The transverse-field Ising model on a 2×3 grid, at Γ = 0.5

With Pauli matrices on 6 sites, H = C − Γ Σ Xᵢ and C = Σ J ZᵢZⱼ over 7 bonds:
J = 2 on 1–4, 2–5, 3–6
J = −1 on 1–2, 2–3, 4–5, 5–6
Bound the lowest energy E₀.

Bounds are rounded outwards (lower ones down, upper ones up), and the values g(b) are rounded down before they are summed. Errors come from the printed bounds.

C is least, −10, in 2 configurations, such as {1,2,3} down. So −10 − 6×0.5 = −13 ≤ E₀ ≤ −10. Give each site half of its bonds' energy, of size at most ½Σ|J|. Xᵢ anticommutes with that, so E₀ ≥ −4×√(0.5² + 1.5²) − 2×√(0.5² + 2²) ≥ −10.448.

No off-diagonal element is positive, so E₀ ≥ min Hψ/ψ over configurations, for any ψ > 0 (Barta). Take ψ = r^(C/2) with r = 0.57. If flipping site i raises C by 2bᵢ, then Hψ/ψ = Σ g(bᵢ) with g(b) = −b/2 − 0.5×0.57ᵇ, which is at least −2.053 at b = 4, −1.593 at 3, −1.163 at 2, −0.785 at 1, −0.5 at 0, −0.378 at −1, −0.539 at −2, −1.2 at −3, −2.737 at −4. The worst configuration at each value of C:
C | configurations | down spins of the worst | Hψ/ψ
−10 | 2 | {1,2,3} | 2g(4) + 4g(3) ≥ −10.478
−6 | 4 | {2,3,4} | 2g(3) + 2g(2) + 2g(1) ≥ −7.082
−4 | 8 | {1,2} | g(4) + 2g(3) + g(2) + g(−1) + g(−3) ≥ −7.98
−2 | 10 | {1,3} | 2g(3) + 2g(1) + g(0) + g(−4) ≥ −7.993
0 | 16 | {2,4} | g(2) + 2g(1) + g(0) + g(−1) + g(−3) ≥ −4.811
2 | 10 | {2} | g(4) + g(0) + 2g(−1) + 2g(−3) ≥ −5.709
4 | 8 | {1,3,4} | g(3) + g(1) + g(−2) + 2g(−3) + g(−4) ≥ −8.054
6 | 4 | {1,4} | 2g(−1) + 2g(−2) + 2g(−3) ≥ −4.234
10 | 2 | {2,5} | 4g(−3) + 2g(−4) ≥ −10.274
So Barta's bound is E₀ ≥ −10.478.

The eigenvector certifies −10.23123 ≤ E₀ ≤ −10.23122. It has mean X ≈ 0.16, and weight ≈ 0.96 on the 2 minima of C. Optimized Barta and Rayleigh bounds, with sizes counted after symmetry, and errors from that upper end relative to the 0.23122 that it gains below −10:
  log ψ ∝ C (1 parameter): −10.472 (104%) and −10.058 (75%)
  a weight per bond (3 parameters): −10.441 (91%) and −10.170 (26%)
  + ZᵢZⱼ at distance 2 (5 parameters): −10.256 (11%) and −10.216 (6.6%)
  + all ZᵢZⱼ (6 parameters): −10.2406 (4.1%) and −10.220 (4.9%)
  + any function of each bᵢ (7 parameters): −10.2362 (2.2%) and −10.2283 (1.3%)
Minimizing ⟨H⟩ subject only to ⟨O†O⟩ ≥ 0 needs no enumeration. It gives −10.296 (28%; 20 moments) with O spanned by 1 and single Paulis, −10.296 (28%; 31 moments) with bond ZZ too and −10.2325 (0.55%; 116 moments) with all bond strings.

The two simple lower bounds at other fields, each retuned:
Γ | anticommutation ≥ | r | Barta ≥ | E₀ ≤
0.25 | −10.12 | 0.47 | −10.13 | −10.05
1 | −11.69 | 0.684 | −11.72 | −10.96
3 | −20.63 | 0.8533 | −20.64 | −19.43
10 | −60.85 | 0.9515 | −60.86 | −60.40